Ground-state phase diagram of the lattice gas on the rectangular lattice

The infinite rectangular lattice consists of the integer points (x, y), with metric R² = x² + 2y². Each site has an occupation n = 0 or 1, and H = Σ V nᵢnⱼ + Σ Y nᵢnⱼnₖnₗ − Σ μ nᵢ, counting each pair once, with couplings labelled by symmetry class. Y acts on every image of the rectangle (0,0), (1,0), (0,1), (1,1) (1 per site).

class | R² | example | pairs per site
1 | 1 | (0,0) to (1,0) | 1
2 | 2 | (0,0) to (0,1) | 1

Bound the ground-state energy per site, E₀, for all real V₁, V₂, Y and μ.

With spatial averages θ = ⟨n⟩, P = ⟨nᵢnⱼ⟩ and U = ⟨nᵢnⱼnₖnₗ⟩, the energy per site is E = −μθ + V₁P₁ + V₂P₂ + YU. An inequality that holds in every state of a small cluster can be averaged over all the cluster's symmetry images. That makes it a linear constraint on these moments in any configuration, periodic or not. Below, a, b, c, … are the values on a cluster's sites, in order, and brackets give the classes of their pairs.

On the pair a (0,0), b (0,1) [in class 2], L₁ = ⟨(1−a)(1−b)⟩ = 1 − 2θ + P₂ ≥ 0.
On (0,0), (1,0) [in class 1], L₂ = ⟨(1−a)(1−b)⟩ = 1 − 2θ + P₁ ≥ 0.
On the rectangle a (0,0), b (1,0), c (0,1), d (1,1) [ac, bd in class 2; abcd in U], ⟨ac(1−d) + abd(1−c) + acd(1−b) + bd(1−a)⟩ = 2P₂ − 2U, so L₃ = P₂ − U ≥ 0.
On the rectangle a (0,0), b (1,0), c (0,1), d (1,1) [ab, cd in class 1; abcd in U], ⟨cd(1−b) + ab(1−d) + abd(1−c) + bcd(1−a)⟩ = 2P₁ − 2U, so L₄ = P₁ − U ≥ 0.
On the rectangle a (0,0), b (1,0), c (0,1), d (1,1), add these lines, whose means follow the arrows:
  a + b + c + d → 4θ
  −2(ab + cd) → −4P₁
  −(ac + bd) → −2P₂
  2abcd → 2U
Over 2⁴ states the least sum is 0, so L₅ = 2θ − 2P₁ − P₂ + U ≥ 0.
On the sites of L₅, add:
  a + b + c + d → 4θ
  −(ab + cd) → −2P₁
  −2(ac + bd) → −4P₂
  2abcd → 2U
Over 2⁴ states the least sum is 0, so L₆ = 2θ − P₁ − 2P₂ + U ≥ 0.

These, with the obvious U ≥ 0, enclose a polytope with 6 vertices. As E is linear, its least value at a vertex bounds E₀ from below.

vertex | k with Lₖ = 0 | θ | P₁ | P₂ | U | E
I | 1, 2, 3, 4, 5, 6 | 1 | 1 | 1 | 1 | V₁ + V₂ + Y − μ
II | 3, 4, 5, 6 | 0 | 0 | 0 | 0 | 0
III | 1, 3, 5 | 1/2 | 1/2 | 0 | 0 | (V₁ − μ)/2
IV | 2, 4, 6 | 1/2 | 0 | 1/2 | 0 | (V₂ − μ)/2
V | 1, 2, 3, 4 | 1/2 | 0 | 0 | 0 | −μ/2
VI | 1, 2, 5, 6 | 3/4 | 1/2 | 1/2 | 0 | (2V₁ + 2V₂ − 3μ)/4

Periodic structures realize these:
I: the full lattice.
II: the empty lattice.
III: particles only where y ≡ 0 mod 2 (2-site cell).
IV: particles only where x ≡ 0 mod 2 (2-site cell).
V: particles only where x + y ≡ 0 mod 2 (2-site cell).
VI: vacancies only where 2x + y ≡ 0 mod 4 (4-site cell).

As all 6 are realized, the bound is always exact. A realized vertex is a ground state wherever no adjacent vertex (in brackets) is lower, for example:
IV: 2V₁ + V₂ + 2Y ≥ μ (I), μ ≥ V₂ (II), V₂ ≤ 0 (V), 2V₁ ≥ μ (VI).
V: 2V₁ + 2V₂ + 2Y ≥ μ (I), μ ≥ 0 (II), V₁ ≥ 0 (III), V₂ ≥ 0 (IV), 2V₁ + 2V₂ ≥ μ (VI).
VI: 2V₁ + 2V₂ + 4Y ≥ μ (I), 3μ ≥ 2V₁ + 2V₂ (II), μ ≥ 2V₂ (III), μ ≥ 2V₁ (IV), μ ≥ 2V₁ + 2V₂ (V).

The last table starts from the box in which each moment has its own range, and admits the Lₖ by cluster size. It counts the region's vertices and those that a structure realizes. The searches whose results were kept took 0.05 s, with candidate clusters and inequalities already listed.

inequalities | vertices | realized | relative volume
none | 16 | 2 | 96.0
up to 2 sites | 16 | 3 | 64.0
up to 4 sites | 6 | 6 | 1.00